The saturation field of the Hubbard model with exchange on the dice lattice

Spin-½ electrons move on an infinite two-dimensional lattice with sites A, B and C in each cell. Each cell's bonds, with the far end's cell offset in brackets, are A–B, B–A(1,0), C–A(1,0), B–A(0,1), C–A(0,1), C–A(1,1). Coordination numbers are 6 for A, and 3 for B and C.

  H = Σ_bonds [−t T_ij + J S_i·S_j] + Σ_sites (U/2) q_i²,

with T_ij = Σ_σ (c†_iσ c_jσ + h.c.), q_i = n_i − 1 and S_i the spin at i. Here t = 1, J = 2 and U = 12. There is n = 1 electron per site. A field adds −ω times the total Sᶻ. What is the least ω = ω_c at which the state with all spins up is a ground state?

Bounds are rounded outwards (lower ones down, upper ones up), and Lanczos's values of Δ up. Percentages come from the printed bounds.

A lower bound on ω_c. The polarized state cannot hop, and is an eigenstate of H with energy 1 per site. If one flipped spin changes H by Δ, a dilute gas of them wins for ω < −Δ. Apply 2 S⁻_A − S⁻_B − S⁻_C, summed over the cells R with phase exp(ik·R) at k = (0, 0). Lanczos's recursion from this state has the diagonal elements −9, 8, 87/11, 14574/2167, ≈8.5988 and squared couplings 18, 22, 2364/121, ≈17.626. Numbers marked ≈ are rounded from exact fractions, which the later steps use. Two vectors give Δ = −0.5 − √(72.25 + 18) ≤ −10.0000, and further ones −10.0685, −10.0736 and −10.0739.
A larger basis has every configuration, up to translation, that H reaches in a few steps from a flip within one site. With 141 of them, the lowest Δ is about −10.074 at k = (0, 0), −9.011 at (0, π/2), −7.460 at (0, π), −8.692 at (π/3, −π/3), −6.847 at (2π/3, −2π/3), −8.338 at (2π/3, 2π/3) and −7.462 at (π, π/2). At k = (0, 0) the proved bounds are:
steps | configurations | ω_c is at least
1 | 15 | 10.0000
2 | 45 | 10.0690
3 | 81 | 10.0736
4 | 141 | 10.0739
Going on to 885 configurations adds nothing at this precision.
The flip can also fall apart. A hole at k = (0, 0) changes H by at most −0.5584, and a distant down electron at k = (0, 0) by at most −0.5584, so ω_c ≥ 1.1168, which is no better.

An upper bound. Spread the terms of one cell of H − ωSᶻ over equivalent places in a cluster operator h. The whole is then a positive sum of symmetric copies of h, so if all spins up is lowest in each, it is an exact ground state. The table has the least ω for which this was proved, with each type of term's total shared equally and with the shares optimized. The equivalent sites are B ~ C. Sites are named by position, so B10 is site B of cell (1,0).
row | sites | bonds | equal weights | optimized | excess over 10.0739 | seconds
(a) | A00 B00 | 1 | 12.238 | 12.238 | 21% | <0.1
(b) | B00 C00 A01 | 2 | 11.721 | 11.721 | 16% | <0.1
(c) | A00 B00 A01 | 2 | 11.253 | 11.253 | 12% | <0.1
(d) | B00 C00 A01 A10 | 4 | 11.002 | 11.002 | 9.2% | <0.1
(e) | A00 B00 A01 A10 | 3 | 10.743 | 10.743 | 6.6% | <0.1
(f) | B00 C00 A01 B01 A10 | 5 | 11.892 | 10.805 | 7.3% | 0.2
(g) | A00 B00 C00 A01 A10 | 5 | 11.832 | 10.596 | 5.2% | 0.3
(h) | B00 C00 A01 B01 A10 A11 | 7 | 11.684 | 10.506 | 4.3% | 1
(i) | A00 B00 C00 A01 A10 A11 | 6 | 12.159 | 10.535 | 4.6% | 0.8
(j) | B00 C00 A01 B01 A10 B10 A11 | 9 | 10.874 | 10.452 | 3.8% | 4
(k) | A00 B00 C00 A01 B01 A10 A11 | 8 | 12.656 | 10.446 | 3.7% | 7

Row (a), with sites numbered from 1 as listed, has bonds 12. At ω = 12.24, take
  h = −6 T_12 + 12 S_1·S_2 + 6 q_1² + 12 q_2² − 12.24 Sᶻ_1 − 24.48 Sᶻ_2.
All spins up has −15.36. With Sᶻ lower by ½, 1, 3/2, … the lowest levels exceed that by about 6.65, 0.003, 27.54, 36.72. So ω_c ≤ 12.24. The table's 12.238 has a separate certificate, not shown, with less rounded coefficients.

Row (b) has bonds 13 23. At ω = 11.73, take
  h = −6(T_13 + T_23)/2 + 12(S_1·S_3 + S_2·S_3)/2 + 6 q_3² + 12(q_1² + q_2²)/2 − 11.73 Sᶻ_3 − 23.46(Sᶻ_1 + Sᶻ_2)/2.
All spins up has −14.595. The levels exceed that by about 5.31, 0.01, 11.54, 11.74, 28.77, 35.19. So ω_c ≤ 11.73. The table's 11.721 has a separate certificate.

Row (g) has bonds 12 24 25 34 35. At ω = 10.6, take
  h = −1.52 T_12 − 3.822(T_24 + T_25)/2 − 0.658(T_34 + T_35)/2 − 0.611 S_1·S_2 + 6.581(S_2·S_4 + S_2·S_5)/2 + 6.03(S_3·S_4 + S_3·S_5)/2 + 0.907 q_1² + 5.093(q_4² + q_5²)/2 + 15.124 q_2² − 3.124 q_3² + 0.057 Sᶻ_1 − 10.657(Sᶻ_4 + Sᶻ_5)/2 − 11.798 Sᶻ_2 − 9.402 Sᶻ_3.
All spins up has −12.9. The levels exceed that by about 0.002, 0.002, 0.006, 0.04, 2.05, 2.36, 6.01, 15.05, 22.44, 31.80. So ω_c ≤ 10.6. The table's 10.596 has a separate certificate.

Row (h) has bonds 13 15 23 25 26 34 46. At ω = 10.51, take
  h = −0.816(T_13 + T_34)/2 − 0.362(T_15 + T_46)/2 − 2.018 T_23 − 2.804(T_25 + T_26)/2 − 0.676(S_1·S_3 + S_3·S_4)/2 + 6.46(S_1·S_5 + S_4·S_6)/2 + 6.794 S_2·S_3 − 0.578(S_2·S_5 + S_2·S_6)/2 + 4.346 q_3² + 1.654(q_5² + q_6²)/2 − 2.099(q_1² + q_4²)/2 + 14.099 q_2² − 5.308 Sᶻ_3 − 5.202(Sᶻ_5 + Sᶻ_6)/2 − 9.269(Sᶻ_1 + Sᶻ_4)/2 − 11.751 Sᶻ_2.
All spins up has −12.765. The levels exceed that by about 0.42, 0.002, 0.38, 0.02, 0.48, 0.14, 3.10, 6.08, 10.20, 14.35, 27.34, 31.53. So ω_c ≤ 10.51. The table's 10.506 has a separate certificate.

Row (k) is best, and equal weights reach only 10.743. Result: 10.0739 ≤ ω_c ≤ 10.446. So no larger complex can lie more than 0.3721 per flip below the best of the trial states. The upper bound comes from row (k), by a separate certificate that is not shown.